Bosons with attraction between neighbours on the sawtooth chain at filling 1

Each site of the infinite sawtooth chain (a base chain of A sites, with a tip B joined to both ends of each base bond) holds any number of bosons, n = b†b. An A site (1/2 of all) has 2 tip bonds and 2 base bonds, and a B site has 2 tip bonds.
H = −Σ_tip K_ij − Σ_base K_ij − 0.1 Σ_tip n_i n_j − 0.1 Σ_base n_i n_j + Σ u_i, with K_ij = b_i†b_j + h.c. and u = n(n − 1).
Bound e, the lowest energy per site at mean density ⟨n⟩ = 1.

Bounds and percentage ranges are rounded outwards (lower ends down, upper ends up). Gaps and other percentages come from the printed numbers.

Anderson's bound writes H as a sum of overlapping cluster Hamiltonians h, each at least its lowest level. A chemical potential handles the density: replacing u by v = u + 2.08n shifts e by 2.08. Each h conserves N = Σ n, so small N can be diagonalized (levels at or near the minimum are rounded down, to certified floors). For the tail of large N, h is bounded by a sum of one-site floors, since ±K_ij ≤ n_i + n_j, and 2n_i n_j ≤ n_i² + n_j².
A tip bond, from A to B, has h = −K₁₂ − 0.1n₁n₂ + ¼v₁ + ½v₂. On |0, 2⟩, |1, 1⟩, |2, 0⟩ it is [3.08, −√2, 0; −√2, 1.46, −√2; 0, −√2, 1.54]. For N = 0…4 the lowest levels are 0, −0.253, −0.2544, 0.014, 0.557. For whole n the floor is 0.2n² − 0.73n ≥ 0.7n − 2.52 on A and 0.45n² − 0.46n ≥ 0.7n − 0.71 on B, so h ≥ 0.7N − 3.23, which is at least 0.27 from N = 5 on.
A base bond has h = −K₁₂ − 0.1n₁n₂ + ¼(v₁ + v₂). On |1, 1⟩, |2, 0⟩ (symmetrized) it is [0.94, −2; −2, 1.54]. For N = 0…5 the lowest levels are 0, −0.48, −0.782, −0.898, −0.823, −0.556. For whole n the floor is 0.2n² − 0.73n ≥ 0.3n − 1.29 on each end, so h ≥ 0.3N − 2.58, which is at least −0.78 from N = 6 on.
So e ≥ −2.08 − 0.2544 + 1/2 × (−0.898) ≥ −2.784.

Trial states bound e from above. The best Gutzwiller product of one-site states that was found has probabilities P(0), P(1), … ≈ 0.200, 0.433, 0.278, 0.077, 0.011, 0.001, <0.001, … with |⟨b⟩| = 1.10 on A, and 0.418, 0.447, 0.121, 0.013, 0.001, <0.001, … with |⟨b⟩| = 0.84 on B. From its unrounded amplitudes, on-site energy 0.749, neighbours' interaction −0.173 and hopping −3.066 give e ≤ −2.490. Products of clusters of 2 sites, holding 1/2 of the tip bonds, give −2.496. Matrix-product states of bond dimension 2, 4, 8 and 12 give −2.533, −2.540, −2.540 and −2.541.

In the table, a cluster's bonds first have equal weights within a class, each with its share of its ends. Then each u, n, K_ij and n_i n_j gets its own weight. The chemical potential is optimized for every entry. Sectors up to the listed N (lower for a row's smaller clusters) are certified one by one, on symmetric states, which hold the lowest level by Perron–Frobenius. A star is all the bonds at one site. A star's rim is the bonds among its tips. An asterisk means that the tail's floor is reached, so a higher N could do better. Gaps from the reweighted bounds to −2.541 are relative to T = 3.07, the size of the hopping energy in the matrix-product state.
clusters | sites | N ≤ | states in the largest sector | e ≥ (equal) | e ≥ (reweighted) | gap | seconds
bonds | 2, 2 | 24 | 25 | −2.784 | −2.729* | 6.1% | 0.2
triangles | 3 | 10 | 36 | −2.652 | −2.652 | 3.6% | 0.05
stars | 5, 3 | 32 | 16473 | −2.629 | −2.595* | 1.8% | 7
stars with their rims | 5, 3 | 32 | 29529 | −2.615 | −2.593* | 1.7% | 16

For the stars with their rims, leaving the weights of n, of u or of the bonds unoptimized gives −2.597, −2.607 or −2.612. With all weights free, also making equivalent sites agree on every P(n) up to n = 4 adds nothing visible. Thus −2.593 ≤ e ≤ −2.541, and the Gutzwiller bound is too high by 1.6% to 3.4% of T.

With the hopping scaled by s, using reweighted triangles:
s | e ≥ | Gutzwiller e ≤ | its largest |⟨b⟩|
1/4 | −0.466 | −0.362 | 0.91
1/2 | −1.135 | −1.006 | 1.03
3/4 | −1.880 | −1.732 | 1.08
5/4 | −3.436 | −3.263 | 1.12
3/2 | −4.226 | −4.045 | 1.13
2 | −5.820 | −5.625 | 1.15
As e is concave in s, the true hopping energy at s = 1 is at least (−5.82 + 2.541)/1 = −3.279 and at most (−2.541 + 1.135)/0.5 = −2.812.